Casimir bounds for Fe₈ as a sulfide-bridged singly bridged double cubane

All 8 sites are Fe²⁺ (s = 2). H = Σ J Sᵢ·Sⱼ over 13 bonds (model values, cm⁻¹):
J = 150 on 4–5
J = 100 on 1–2, 1–3, 1–4, 2–3, 2–4, 3–4, 5–6, 5–7, 5–8, 6–7, 6–8, 7–8
Bound E₀, the lowest of its 390,625 energies, by splitting H into solvable pieces.

Bounds are rounded outwards (lower ones down, upper ones up). Gaps, the slack and its shares come from the printed numbers.

If H is a sum of pieces, E₀ is at least the sum of their lowest eigenvalues. S(A) sums the spins on the sites A, so S(A)² = Σ s(s+1) + 2Σ Sᵢ·Sⱼ. Two such spins of sizes a and b, coupled to c (written a ⊗ b → c), have S(A)·S(B) = [c(c+1) − a(a+1) − b(b+1)]/2. Images are under the 72 symmetries generated by (2 3), (7 8), (6 7), (1 2) and (1 6)(2 7)(3 8)(4 5).

Minimizing each bond, E₀ ≥ −12×100×2×(2 + 1) − 150×2×(2 + 1) = −8100. That would need S₄·S(1,2,3,5) = −4×6 = −24, below its minimum −18.

A star is a site with some of its neighbours. A linear program shares the couplings among stars:
  50 S₁·S(2,3,4) ≥ −50×2×(6 + 1) = −700; likewise S₂·S(1,3,4), S₃·S(1,2,4), S₆·S(5,7,8), S₇·S(5,6,8) and S₈·S(5,6,7)
  25 S₄·S(1,2,5) ≥ −25×2×(6 + 1) = −350; likewise S₄·S(1,3,5), S₄·S(2,3,5), S₅·S(4,6,7), S₅·S(4,6,8) and S₅·S(4,7,8)
Pairs in several pieces get their full J: 2×50 = 100 on 1–2; 50 + 2×25 = 100 on 1–4; 6×25 = 150 on 4–5 (and pairs equivalent by symmetry). So E₀ ≥ −6×700 − 6×350 = −6300. No weights do better: ⟨Sᵢ·Sⱼ⟩ = −5 on 1–2, 1–3, 2–3, 6–7, 6–8, 7–8; −4 on 1–4, 2–4, 3–4, 5–6, 5–7, 5–8; −6 on 4–5 obeys all such inequalities at this energy. But it makes S(1,2,3,4)² = 24 + 2×(−3×5 − 3×4) = −30, below its minimum 0.

Adding triangles and tetrahedra:
  50 S(1,2,3,4)² ≥ 0; likewise S(5,6,7,8)²
  150 S₄·S₅ ≥ −150×2×(2 + 1) = −900
Subtract the squares' s(s+1) terms, 400×6 = 2400. So E₀ ≥ −900 − 2400 = −3300. Bicliques such as S(1,2)·S(3,4) gain nothing.

S(A)², S(B)² and S(A)·S(B) commute, so mixed pieces are solvable too, bonded or not:
  75 S₄·S(1,2,3,5) + 17.5 S(1,2,3,5)² is least at 2 ⊗ 4 → 2: 75×(−10) + 17.5×20 = −400 [2 images]
  25 S₄·S(1,2,3) + 15 S(1,2,3)² is least at 2 ⊗ 2 → 0: 25×(−6) + 15×6 = −60 [2 images]
  −35 S₄·S(6,7,8) + 17.5 S(6,7,8)² is least at 2 ⊗ 2 → 4: −35×4 + 17.5×6 = −35 [2 images]
Pairs in several pieces get their full J: 2×35 + 30 = 100 on 1–2; 75 + 25 = 100 on 1–4; 35 − 35 = 0 on 1–5; 2×75 = 150 on 4–5 (and pairs equivalent by symmetry). Subtract the squares' s(s+1) terms, 335×6 = 2010. So E₀ ≥ −2×400 − 2×60 − 2×35 − 2010 = −3000.

Any state's mean energy bounds E₀ from above. A collinear state with 2, 3, 5, 6 down frustrates 1–4, 2–3, 5–6, 7–8 and gives −600 − 8×400 + 4×400 = −2200. In a coupled state Sᵢ acts as gᵢS(A) (projection theorem), with g = 1 at first. Joining A to B adds the energy K times the product S(A)·S(B), where K = Σ J gᵢgⱼ over the bonds between them:
  Align S(3,5) to 4: g = 1/2.
  Align S(4,8) to 4: g = 1/2.
  S₁ with S₂, 2 ⊗ 2 → 0: product (0 − 6 − 6)/2 = −6, K = 100, energy −600.
  S₆ with S₇, 2 ⊗ 2 → 0: product (0 − 6 − 6)/2 = −6, K = 100, energy −600.
  S(3,5) with S(4,8), 4 ⊗ 4 → 0: product (0 − 20 − 20)/2 = −20, K = 2×100×(1/2)×(1/2) + 150×(1/2)×(1/2) = 87.5, energy −1750.
So E₀ ≤ −2×600 − 1750 = −2950, with S = 0.

method | certified E₀ | relative gap to −2954.6
13 bonds | ≥ −8100.0 | 174%
+ 46 stars | ≥ −6300.0 | 113%
+ 10 triangles and tetrahedra | ≥ −3300.0 | 12%
+ 6 bicliques | ≥ −3300.0 | 12%
6 pieces as above | ≥ −3000.0 | 1.5%
SDP, ⟨O†O⟩ ≥ 0 for O linear in the spins (5 moments, <0.1 s) | ≥ −3300.1 | 12%
SDP, O quadratic (37 moments, <0.1 s) | ≥ −2973.2 | 0.63%
collinear | ≤ −2200.0 | 26%
coupled | ≤ −2950.0 | 0.16%
matrix-product state (20 multiplets kept, S = 0, 1 s) | ≤ −2954.6 | 0

Uncertified ⟨Sᵢ·Sⱼ⟩, averaged over images, in the matrix-product state (coupled state in brackets): −2.00 (−2.00) on 1–2, −1.72 (−1.67) on 1–4, −4.80 (−5.00) on 4–5. The last split's slack, −2954.6 + 3000 = 45.4, divides among its pieces by how far their means in that state (from unrounded correlations) exceed their minima:
piece | mean | minimum | share with images
25 S₄·S(1,2,3) + 15 S(1,2,3)² | −39.3 | −60 | 91%
75 S₄·S(1,2,3,5) + 17.5 S(1,2,3,5)² | −398.9 | −400 | 5%
−35 S₄·S(6,7,8) + 17.5 S(6,7,8)² | −34.07 | −35 | 4%